Classical Heisenberg spins on the stretched diamond lattice, with J₁, J₂ and J₃

The infinite stretched diamond lattice has sites (0,0,0), (1,1,1), repeated with periods (2,2,0), (2,−2,0) and (2,0,2), with metric R² = x² + y² + 3z². Each site has a classical unit vector S in three dimensions, and H = Σ J Sᵢ·Sⱼ, counting each pair once, with couplings labelled by symmetry class.

class | R² | example | pairs per site
1 | 5 | (0,0,0) to (1,1,1) | 2
2 | 8 | (0,0,0) to (2,2,0) | 2
3 | 13 | (0,0,0) to (−3,1,1) | 4

Bound the ground-state energy per site, E₀, for (J₁, J₂, J₃) = (−6, 4, 3), (6, 2, 1), (−6, −4, 1) and (4, 1, −4).

Decimal bounds are rounded outwards (lower ones down, upper ones up). The field that saturates the spins is rounded up, and gaps come from the printed bounds.

The Luttinger–Tisza method relaxes |S| = 1 on every site to ⟨|S|²⟩ = 1 on average. The energy is then a quadratic form in Fourier modes, so E₀ ≥ min λ(k), where λ is the lowest eigenvalue of Λ = ½ Σ J e^(ik·r), summed over the separations r from one sublattice to another. Here k·r = ux + vy + wz, and the sublattices are those of (0,0,0) and (1,1,1). The nonzero upper entries are
Λ₁₁ = Λ₂₂ = 2J₂ cos 2u cos 2v
Λ₁₂ = 2J₁(cos u cos v cos w − i sin u sin v sin w) + 2J₃(cos 3u cos v cos w + i sin 3u sin v sin w + cos u cos 3v cos w + i sin u sin 3v sin w)

Symmetric points of the zone, with some exact eigenvalues, are:
k₁ = (0°, 0°, 0°): 2J₂ − 2J₁ − 4J₃, 2J₁ + 2J₂ + 4J₃
k₂ = (90°, 0°, 0°): −2J₂ (×2)
k₃ = (0°, 0°, 90°): 2J₂ (×2)
k₄ = (90°, 0°, 45°): −2J₂ (×2)
k₅ = (45°, 45°, 45°): J₁ − 2J₃, 2J₃ − J₁

For (−6, 4, 3), in terms of each class's mean C = ⟨Sᵢ·Sⱼ⟩, the energy per site is E = −12C₁ + 8C₂ + 12C₃ ≥ −32. A squared sum of the spins a, b, c, … of a cluster is never negative, and averaging it over the cluster's symmetry images constrains these means. Brackets give the classes of its pairs. Elaborate squares can do better than simple ones, but are listed only where they match the best bound from λ.
On the triangle a (0,0,0), b (2,2,0), c (1,1,1) [ac, bc in class 1; ab in 2], L₁ = ⟨|a + b − c|²⟩ = 3 − 4C₁ + 2C₂ ≥ 0.
On the triangle a (0,0,0), b (2,2,0), c (3,−1,1) [ab in 2; ac, bc in 3], L₂ = ⟨|a + b + c|²⟩ = 3 + 2C₂ + 4C₃ ≥ 0.
On the tetrahedron a (0,0,0), b (2,2,0), c (3,−1,1), d (1,1,1) [ad, bd in 1; ab, cd in 2; ac, bc in 3], ⟨|a + b + c − d|²⟩ = 4 − 4C₁ + 4C₃, so L₃ = 1 − C₁ + C₃ ≥ 0. So E + 16 = 2L₁ + 2L₂ + 4L₃ ≥ 0.
In floating point, λ = 8, −8, 8, −8, −12 at the symmetric points. The least found is −13.5046, at k = (66.6°, 0°, 0°). A grid of N steps along each reciprocal period misses at most B(2π/N)²/8, where B sums bounds on Λ's second derivatives in those phases. With B = 35, the grids N = 8, 64, 8192 (refined only where needed, in interval arithmetic) have the least λ = −13.4962, −13.4962, −13.50457, and so prove E₀ ≥ −16.2, −13.539, −13.5046, in 0.5 s.
Coplanar spins at azimuth k·r + φ on the site at r (one φ for each sublattice), with k = (0°, −66.6°, 0°), φ = (0°, 0°), all at polar angle 90° (as whenever none is given), have C = (0.397148, −0.684547, −0.271866) and E ≤ −13.5045. So −13.5046 ≤ E₀ ≤ −13.5045. Relative to the size of the upper bound, the gaps were 137% (bonds), 18% (squares) and 0.00074% (Luttinger–Tisza, all from the grid and rounding). The lower bound used only ⟨|S|²⟩ = 1, so it holds for every mode. The uniform mode has eigenvalue 8, so at magnetization M, E ≥ −13.5046 + 21.5046M², and a field h ≥ 43.01, which adds −hM, saturates the spins.

For (6, 2, 1), E = 12C₁ + 4C₂ + 4C₃ ≥ −20.
On (0,0,0), (−2,2,0), (1,1,1) [ac in 1; ab in 2; bc in 3], ⟨|a + b + 2c|²⟩ = 6 + 4C₁ + 2C₂ + 4C₃, so L₄ = 3 + 2C₁ + C₂ + 2C₃ ≥ 0.
On the sites of L₁, ⟨|a + b + 2c|²⟩ = 6 + 8C₁ + 2C₂, so L₅ = 3 + 4C₁ + C₂ ≥ 0. So E + 12 = 2L₄ + 2L₅ ≥ 0.
Here λ = −12, −4, 4, −4, −4 at the symmetric points. The least found is −12, at k₁.
Collinear spins with k = (0°, 0°, 0°), φ = (0°, 180°) have C = (−1, 1, −1) and E = −12. So E₀ = −12. The gaps were 67% (bonds) and 0 (squares).

For (−6, −4, 1), E = −12C₁ − 8C₂ + 4C₃ ≥ −24.
On the sites of L₄, ⟨|2a − b − c|²⟩ = 6 − 4C₁ − 4C₂ + 2C₃, so L₆ = 3 − 2C₁ − 2C₂ + C₃ ≥ 0. So E + 16 = 4L₆ + 4(1 − C₁) ≥ 0.
Here λ = −16, 8, −8, 8, −8 at the symmetric points. The least found is −16, at k₁.
Collinear spins with k = (0°, 0°, 0°), φ = (0°, 0°) have C = (1, 1, 1) and E = −16. So E₀ = −16. The gaps were 50% (bonds) and 0 (squares).

For (4, 1, −4), E = 8C₁ + 2C₂ − 16C₃ ≥ −26.
On the sites of L₃, ⟨|a + b − c + d|²⟩ = 4 + 4C₁ − 4C₃, so L₇ = 1 + C₁ − C₃ ≥ 0.
On the sites of L₂, L₈ = ⟨|a + b − c|²⟩ = 3 + 2C₂ − 4C₃ ≥ 0.
On the rectangle a (2,−2,0), b (0,0,0), c (3,−1,1), d (1,1,1) [ac, bd in 1; ab, cd in 2; ad, bc in 3], ⟨|a − b + c − d|²⟩ = 4 + 4C₁ − 4C₂ − 4C₃, so L₉ = 1 + C₁ − C₂ − C₃ ≥ 0. So E + 14 = 6L₇ + 2L₈ + 2L₉ ≥ 0.
Here λ = −6, −2, 2, −2, −12 at the symmetric points. The least found is −110/9, at k = (48.2°, 48.2°, 0°). With B = 33, the grids N = 8, 64, 8192 have the least λ = −12, −12.2191, −12.2222, and so prove E₀ ≥ −14.6, −12.259, −12.2223, in 0.4 s.
Coplanar spins with k = (48.2°, 48.2°, 0°), φ = (0°, 180°) have C = (−0.44427, 0.01243, 0.54331) and E ≤ −12.2222. So −12.2223 ≤ E₀ ≤ −12.2222. The gaps were 113% (bonds), 15% (squares) and 0.00082% (Luttinger–Tisza, all from the grid and rounding).